The size of the ground state of an ion with a frozen exponential core, from energies alone

In the continuum in three dimensions, H = −½∇² + V(r) in atomic units, with V(r) = −2/r − 2(1/r + 3)e^(−6r). Without its wavefunction, bound the ground state's kinetic energy ⟨T⟩, ⟨r²⟩, ⟨1/r⟩, the probability P of r < 0.3, and the polarizability α, defined by the second-order shift −½αF² under a potential Fz. Each gap is relative to the middle of its interval.

Bounds are rounded outwards (lower ones down, upper ones up), and the least transition energy Δ is rounded down. Gaps and other percentages come from the printed numbers.

Validated node counts give −3.865081 < E < −3.86508 for the ground state, and put the lowest p level above −0.511428. So every dipole transition costs at least Δ = 3.35365. The Thomas–Reiche–Kuhn sum Σ(Eₙ − E)|⟨n|z|0⟩|² = 0.5 then gives ⟨r²⟩ ≤ 1.5/Δ ≤ 0.44728 and ⟨T⟩ ≥ 3Δ/4 ≥ 2.5152 (Bertlmann–Martin).

For any f, the ground-state energy E(δ) of H + δf is concave in δ, with slope ⟨f⟩ at 0. So ⟨f⟩ lies between (E(δ) − E)/δ and (E − E(−δ))/δ, which need only lower bounds on E(±δ) and the upper bound on E. A numerical wavefunction was used to choose the size of δ, but any δ gives valid bounds.

For f = T, which changes the mass:
δ | E(δ) above | lower | E(−δ) above | upper | gap
0.1 | −3.329 | 5.3 | −4.554 | 6.9 | 26%
0.02 | −3.74722 | 5.89 | −3.98896 | 6.20 | 5.1%
0.004 | −3.841040 | 6.010 | −3.889362 | 6.071 | 1.0%

For f = r², H − δf is unbounded below, which gives no upper bound:
δ | E(δ) above | lower
2 | −3.3902 | 0.237
0.4 | −3.75865 | 0.266
0.08 | −3.843045 | 0.2754

For f = 1/r:
δ | E(δ) above | lower | E(−δ) above | upper | gap
0.1 | −3.5246 | 3.40 | −4.2182 | 3.54 | 4.0%
0.02 | −3.795967 | 3.455 | −3.934696 | 3.481 | 0.75%
0.004 | −3.851218 | 3.4655 | −3.878964 | 3.4710 | 0.16%

For P, f is 1 inside r = 0.3 and 0 outside:
δ | E(δ) above | lower | E(−δ) above | upper | gap
1 | −3.5390 | 0.326 | −4.2242 | 0.360 | 9.9%
0.2 | −3.797221 | 0.3392 | −3.934258 | 0.3459 | 2.0%
0.04 | −3.851403 | 0.3419 | −3.878811 | 0.3433 | 0.41%

From ⟨T⟩ ≤ 6.071, Heisenberg's inequality gives ⟨r²⟩ ≥ 1.125/⟨T⟩ ≥ 0.18530, and its Coulomb version gives ⟨1/r⟩ ≤ √(⟨T⟩/0.5) ≤ 3.4846. The first is exact for a Gaussian and the second for an exponential. At the uncertified true values, ⟨T⟩ ≈ 6.0402, ⟨r²⟩ ≈ 0.27823 and ⟨1/r⟩ ≈ 3.4682, these two inequalities miss by 33% and 0.22%, while the sum rule misses ⟨r²⟩ by 61% and ⟨T⟩ by 58%.

Altogether 0.2754 ≤ ⟨r²⟩ ≤ 0.44728. Since α = 2Σ|⟨n|z|0⟩|²/(Eₙ − E), Cauchy–Schwarz with the sum rule gives α ≥ ⟨r²⟩²/2.25 ≥ 0.033 (Kirkwood), and replacing each denominator by Δ gives α ≤ 2⟨r²⟩/(3Δ) ≤ 0.089.

The same steps for other parameters, each with its own small δ:
- V = −2/r − 2(1/r + 1)e^(−2r) has Δ = 5.4121 and 4.059 ≤ ⟨T⟩ ≤ 7.808, so 0.1440 ≤ ⟨r²⟩ ≤ 0.2772, which miss the uncertified 0.19623 by 27% and 41%. Concavity gives ⟨r²⟩ ≥ 0.1943, so 0.0167 ≤ α ≤ 0.0342.
- V = −2/r − 2(1/r + 6)e^(−12r) has Δ = 2.1726 and 1.629 ≤ ⟨T⟩ ≤ 3.853, so 0.2919 ≤ ⟨r²⟩ ≤ 0.6905, which miss the uncertified 0.45601 by 36% and 51%. Concavity gives ⟨r²⟩ ≥ 0.4530, so 0.0912 ≤ α ≤ 0.212.
- V = −3/r − 2(1/r + 1)e^(−2r) has Δ = 8.9189 and 6.689 ≤ ⟨T⟩ ≤ 12.39, so 0.09079 ≤ ⟨r²⟩ ≤ 0.1682, which miss the uncertified 0.12261 by 26% and 37%. Concavity gives ⟨r²⟩ ≥ 0.1216, so 0.00657 ≤ α ≤ 0.0126.